A static Holstein distortion of the Kondo lattice model on the chain at n = 1/2

Spin-½ electrons move on an infinite one-dimensional lattice with sites A and B in each cell. Each site i also has a localized spin ½, labelled i′. Each cell's bonds, with the far end's cell offset in brackets, are A–B, B–A(1). Each site has two bonds.

  H = −Σ_bonds t T_ij + Σ_sites J_K S_i·S_i′,

with T_ij = Σ_σ (c†_iσ c_jσ + h.c.), n_i = n_i↑ + n_i↓ and S_i the spin at i. Here t = 1 and J_K = 1.5. There are n = 1/2 electrons per site, or 1 per cell, and e is the ground-state energy per site. A static distortion adds u n_i to H on A, and subtracts it on B, at an elastic cost Ku² per site, with |u| ≤ 4. For which K does the minimum of Φ = e(u) + Ku² provably lie at u ≠ 0, and where?

Bounds on e, Φ and |u| are rounded outwards (lower ones down, upper ones up), and the limits on K down. Gaps come from the printed numbers.

Lower bounds come from Anderson's argument. In a symmetry-averaged state equivalent terms have equal means, so one cell of H − μ Σ n_i has the same mean as any cluster operator h with the same total coefficient for each type of term. That mean is at least the lowest level of h over all particle numbers. All sites are equivalent. At u ≠ 0 only the symmetries that keep the distortion count, so some types split. The coefficients are optimized on the sites A0 B0 A1, and then on A0 B0 A1 B1 A2, there with T_ij and S_i·S_j allowed on further pairs, in 3 s a point. Sites are named by position, so B1 is site B of cell 1. Upper bounds are from matrix-product states of bond dimension up to 56. The gap between the two is given relative to the energy 0.5551 that the undistorted trial state gains over uncorrelated sites, filled at random so as to minimize just the on-site terms. At u = 0 these have energy −0.5625.

At u = 0, with sites numbered from 1 as listed, the coefficients on three sites, at μ = −1.66, round to
  h = −2(T_12 + T_23)/2 + 1.39(S_1·S_1′ + S_3·S_3′)/2 + 1.61 S_2·S_2′ + 1.48(n_1 + n_3)/2 + 1.84 n_2.
With 0, 1, 2, … electrons the lowest levels are about 0.00, −0.794, −0.794, −0.36, 0.83, 2.91, 6.64. The proved minimum gives e ≥ [−0.7945 − 1.66]/2 ≥ −1.2273.

At u = 2, the coefficients on three sites, at μ = −1.89, round to
  h = −2(T_12 + T_23)/2 + 1.5(S_1·S_1′ + S_3·S_3′)/2 + 1.5 S_2·S_2′ + 3.89(n_1 + n_3)/2 − 0.11 n_2.
The levels are about 0.00, −1.778, −1.775, −0.32, 1.74, 4.41, 7.56. The proved minimum gives e ≥ [−1.7781 − 1.89]/2 ≥ −1.8341.

The table's other lower bounds, including all those on 5 sites, come from separate certificates that are not shown. Unless stated otherwise, what follows uses the better lower bound in each row.
u | lower bound, 3 sites | lower bound, 5 sites | upper bound | gap
0 | −1.2273 | −1.1482 | −1.1176 | 5.5%
0.25 | −1.2536 | −1.1683 | – | –
0.5 | −1.3025 | −1.2158 | −1.2006 | 2.7%
1 | −1.4487 | −1.3625 | −1.3540 | 1.5%
1.5 | −1.6307 | −1.5487 | −1.5432 | 0.99%
2 | −1.8341 | −1.7562 | −1.7524 | 0.68%
2.5 | −2.0500 | −1.9762 | −1.9734 | 0.50%
3 | −2.2740 | −2.2040 | −2.2018 | 0.40%
4 | −2.7366 | −2.6736 | – | –

The lattice distorts if some trial state has Φ below the lower bound at u = 0:
  u = 0.5: (−1.1482 + 1.2006)/0.5² proves it for K < 0.209
  u = 1: (−1.1482 + 1.3540)/1² proves it for K < 0.205
  u = 1.5: (−1.1482 + 1.5432)/1.5² proves it for K < 0.175
  u = 2: (−1.1482 + 1.7524)/2² proves it for K < 0.151
  u = 2.5: (−1.1482 + 1.9734)/2.5² proves it for K < 0.132
  u = 3: (−1.1482 + 2.2018)/3² proves it for K < 0.117
So u ≠ 0 for every K < 0.209. The bound from three sites would reach K < 0.140. If the trial energy at u = 0 were exact, the limit would be 0.332.

A symmetry reverses u, and e is concave in u since H is linear in it. So between grid points e lies above the chords of the lower bounds. At K = 0.17 the best trial state has Φ ≤ −1.3540 + 0.17 × 1² ≤ −1.1840.
range of u | slope of the chord | Φ is at least | verdict
0 to 0.25 | −0.0804 | −1.1578 | excluded
0.25 to 0.5 | −0.19 | −1.1733 | excluded
0.5 to 1 | −0.2934 | −1.1957 | possible
1 to 1.5 | −0.3724 | −1.1941 | possible
1.5 to 2 | −0.415 | −1.1662 | excluded
2 to 2.5 | −0.44 | −1.0762 | excluded
2.5 to 3 | −0.4556 | −0.9137 | excluded
3 to 4 | −0.4696 | −0.6740 | excluded
Solving for the crossings, and rounding outwards, leaves 0.6 ≤ |u| ≤ 1.34.

At K = 0.12, u = 1.5 gives Φ ≤ −1.2732, which leaves 1.33 ≤ |u| ≤ 2.07. At K = 0.3, u = 0.5 gives Φ ≤ −1.1256, which leaves |u| ≤ 0.72. At K = 1, u = 0 gives Φ ≤ −1.1176, which leaves |u| ≤ 0.22.